Symmetry sectors of hard-core bosons on a trigonal bipyramid

The bonds ⟨ij⟩ are 1–2, 1–3, 1–4, 1–5, 2–3, 2–4, 2–5, 3–4, 3–5. N bosons, at most one to a site, have H = Σ [V nᵢnⱼ + t(bᵢ†bⱼ + bⱼ†bᵢ)]. Enclose the lowest eigenvalue E₀, and find its symmetry, for
  (a) N = 3; t = 2 on 1–2, 1–3, 2–3 and 1 elsewhere; V = 3
  (b) N = 3; t = 2 on 1–2, 1–3, 2–3 and 1 elsewhere; V = 6 on 1–2, 1–3, 2–3 and 4 elsewhere
  (c) N = 3; t = 1; V = −2

Bounds are rounded outwards (lower ones down, upper ones up), and the distance from E₀ to the levels of any other sector is rounded down.

(a) Split the 10 states by their signs under the site swap (1 2)(4 5) and the site swap (1 2). In a sector, the amplitudes of a few configurations fix the rest, and each row below gives Hψ at one of them.

Sector (+ +), on 11100, 11010, 10110, 10011, 00111: [[9, 2, 4, 0, 0], [1, 9, 4, 2, 0], [1, 2, 11, 1, 1], [0, 2, 2, 8, 2], [0, 0, 4, 4, 6]]. Its characteristic polynomial is x⁵ − 43x⁴ + 701x³ − 5423x² + 19816x − 26988 = (x² − 11x + 26)(x³ − 32x² + 323x − 1038). At x = 7 − u, x³ − 32x² + 323x − 1038 is −(u³ + 11u² + 22u + 2), which has no zero for u ≥ 0. The lowest root is 11/2 − √17/2 ≈ 3.4384.

Sector (+ −), on 10110: one level, 7.

Sector (− +), on 11010, 10110: [[9, 4], [2, 11]]. Each diagonal entry, less the sizes of the rest of its row, gives the start of a Gershgorin disc: 5, 9. So no level is below 5.

Sector (− −), on 10110, 10011: [[7, 1], [2, 4]]. Its polynomial is x² − 11x + 26. The lowest root is 11/2 − √17/2 ≈ 3.4384.

So E₀ = 11/2 − √17/2 ≈ 3.4384, in sectors (+ +) and (− −). Every level of the other sectors is at least 1.56 higher.

(b) Split the 10 states by their signs under the site swap (1 2)(4 5) and the site swap (1 2).

Sector (+ +), on 11100, 11010, 10110, 10011, 00111: [[18, 2, 4, 0, 0], [1, 14, 4, 2, 0], [1, 2, 16, 1, 1], [0, 2, 2, 10, 2], [0, 0, 4, 4, 8]]. Its polynomial is x⁵ − 66x⁴ + 1676x³ − 20388x² + 118036x − 257040 = (x² − 18x + 70)(x³ − 48x² + 742x − 3672). At x = 10 − u, x³ − 48x² + 742x − 3672 is −(u³ + 18u² + 82u + 52). The lowest root is 9 − √11 ≈ 5.6834.

Sector (+ −), on 10110: one level, 12.

Sector (− +), on 11010, 10110: [[14, 4], [2, 16]]. Gershgorin's discs start at 10, 14. So no level is below 10.

Sector (− −), on 10110, 10011: [[12, 1], [2, 6]]. Its polynomial is x² − 18x + 70. The lowest root is 9 − √11 ≈ 5.6834.

So E₀ = 9 − √11 ≈ 5.6834, in sectors (+ +) and (− −). Every level of the other sectors is at least 4.31 higher.

(c) Split the 10 states by their signs under the site swap (1 2)(4 5) and the site swap (1 2).

Sector (+ +), on 11100, 11010, 10110, 10011, 00111: [[−6, 2, 4, 0, 0], [1, −6, 2, 2, 0], [1, 1, −5, 1, 1], [0, 2, 2, −3, 1], [0, 0, 4, 2, −4]]. Its polynomial is x⁵ + 24x⁴ + 207x³ + 744x² + 846x − 396 = (x² + 12x + 33)(x³ + 12x² + 30x − 12). At x = −8.13 − u, x³ + 12x² + 30x − 12 is −(u³ + 12.39u² + 33.1707u + 0.104…), and at x = −8.12 it has the other sign, about 0.23. The factor x² + 12x + 33 first vanishes at −6 − √3 ≈ −7.73. So the lowest root lies between −8.13 and −8.12.

Sector (+ −), on 10110: one level, −7.

Sector (− +), on 11010, 10110: [[−6, 2], [1, −5]]. Gershgorin's discs start at −8, −6. So no level is below −8.

Sector (− −), on 10110, 10011: [[−7, 1], [2, −5]]. Gershgorin's discs start at −8, −7. So no level is below −8.

So −8.13 ≤ E₀ ≤ −8.12, in sector (+ +). Every level of the other sectors is at least 0.12 higher.